Quenched free energy of a disordered monomer–dimer gas on a ladder

Dimers cover bonds of an infinite two-leg ladder without sharing sites. A step adds a rung, with weight u for a dimer on it, and x for each dimer from it to the next rung. Steps are independently of type A with u = 6, B with u = 1 or C with u = 4, with probabilities 1/2, 1/4 and 1/4, and x = 4 throughout. Bound γ = lim ⟨ln Z⟩/N = −βf per step.

Bounds are rounded outwards (lower ones down, upper ones up), as are the least and greatest ratios below. Gaps come from the printed numbers.

The state is the number of dimers that reach forward, 0, 1 or 2. From the old state (row) to the new (column), the transfer matrices are A = [7 8 16; 1 4 0; 1 0 0], B = [2 8 16; 1 4 0; 1 0 0] and C = [5 8 16; 1 4 0; 1 0 0].

By Jensen, averaging Z itself bounds γ from above: (1/2)A + (1/4)B + (1/4)C = [21 32 64; 4 16 0; 4 0 0]/4 has the characteristic polynomial 4λ³ − 37λ² − 12λ + 256 and top eigenvalue 8.7582, so γ ≤ 2.1700. Multiplying each type's matrix by some c > 0 only adds ⟨ln c⟩ to γ, but can improve this annealed bound (Morita). Annealing shifts the types' frequencies to 0.564, 0.191 and 0.245, and c = (6, 9, 7) counters that. It gives [137 224 448; 28 112 0; 28 0 0]/4, with eigenvalue 59.7300, and subtracting (1/2) ln 6 + (1/4) ln 9 + (1/4) ln 7 leaves γ ≤ 2.1582. Such weights on runs of 2 and 3 steps give 2.157973 and 2.157968. From below, ln Z is convex in the entries' logarithms, so each entry may be replaced by its geometric mean: [4.7049 8 16; 1 4 0; 1 0 0] has eigenvalue 8.4170, and γ ≥ 2.1302.

End the product of matrices with the column e = (4, 1, 1), which doesn't change γ. A step M after the k steps W multiplies Z by a weighted mean of the ratios of WMe's components to We's, whatever came earlier. So the mean logarithms of the least and greatest ratio bound γ.
k = 0: Ae = (52, 8, 4): 4 to 13; Be = (32, 8, 4): 4 to 8; Ce = (44, 8, 4): 4 to 11. So ln 4 ≤ γ ≤ (1/2) ln 13 + (1/4) ln 8 + (1/4) ln 11, or 1.386 ≤ γ ≤ 2.402.
k = 1: AAe = (492, 84, 52): 123/13 to 13; ABe = (352, 64, 32): 88/13 to 8; ACe = (436, 76, 44): 109/13 to 11; BAe = (232, 84, 52): 29/4 to 13; BBe = (192, 64, 32): 6 to 8; BCe = (216, 76, 44): 27/4 to 11; CAe = (388, 84, 52): 97/11 to 13; CBe = (288, 64, 32): 72/11 to 8; CCe = (348, 76, 44): 87/11 to 11. So 2.064 ≤ γ ≤ 2.402.
k = 2: AAAe = (4948, 828, 492): 123/13 to 10.057; AABe = (3488, 608, 352): 88/13 to 152/21; AACe = (4364, 740, 436): 109/13 to 8.870; ABAe = (3128, 568, 232): 29/4 to 391/44; ABBe = (2368, 448, 192): 6 to 7; ABCe = (2824, 520, 216): 27/4 to 65/8; ACAe = (4220, 724, 388): 97/11 to 9.679; ACBe = (3040, 544, 288): 72/11 to 136/19; ACCe = (3748, 652, 348): 87/11 to 937/109; BAAe = (2488, 828, 492): 123/13 to 311/29; BABe = (1728, 608, 352): 88/13 to 216/29; BACe = (2184, 740, 436): 109/13 to 273/29; BBAe = (1968, 568, 232): 29/4 to 41/4; BBBe = (1408, 448, 192): 6 to 22/3; BBCe = (1744, 520, 216): 27/4 to 109/12; BCAe = (2280, 724, 388): 97/11 to 95/9; BCBe = (1600, 544, 288): 72/11 to 200/27; BCCe = (2008, 652, 348): 87/11 to 251/27; CAAe = (3964, 828, 492): 123/13 to 991/97; CABe = (2784, 608, 352): 88/13 to 152/21; CACe = (3492, 740, 436): 109/13 to 9; CBAe = (2664, 568, 232): 29/4 to 37/4; CBBe = (1984, 448, 192): 6 to 7; CBCe = (2392, 520, 216): 27/4 to 299/36; CCAe = (3444, 724, 388): 97/11 to 287/29; CCBe = (2464, 544, 288): 72/11 to 136/19; CCCe = (3052, 652, 348): 87/11 to 763/87. The unrounded ratios give 2.064 ≤ γ ≤ 2.187.

Gaps are relative to the plain annealed bound's excess over the last row's midpoint, 0.0120.
k | sequences | γ ≥ | γ ≤ | gap | time
2 | 27 | 2.064 | 2.187 | 1025% | <0.01 s
3 | 81 | 2.148 | 2.184 | 300% | <0.01 s
4 | 243 | 2.148 | 2.162 | 117% | <0.01 s
5 | 729 | 2.1570 | 2.1607 | 31% | <0.01 s
6 | 2,187 | 2.1570 | 2.1584 | 12% | <0.01 s
7 | 6,561 | 2.15786 | 2.15824 | 3.2% | 0.03 s
8 | 19,683 | 2.15787 | 2.15801 | 1.2% | 0.08 s
10 | 177,147 | 2.157956 | 2.157971 | 0.13% | 0.9 s

The periodic chain ABCA = [3994 5744 6240; 730 1136 1120; 318 464 544] grows at 2.1559 per step, below γ. Long pure stretches, with eigenvalues 9.9519, 6.9786 and 8.5997, give 2.1725, above γ.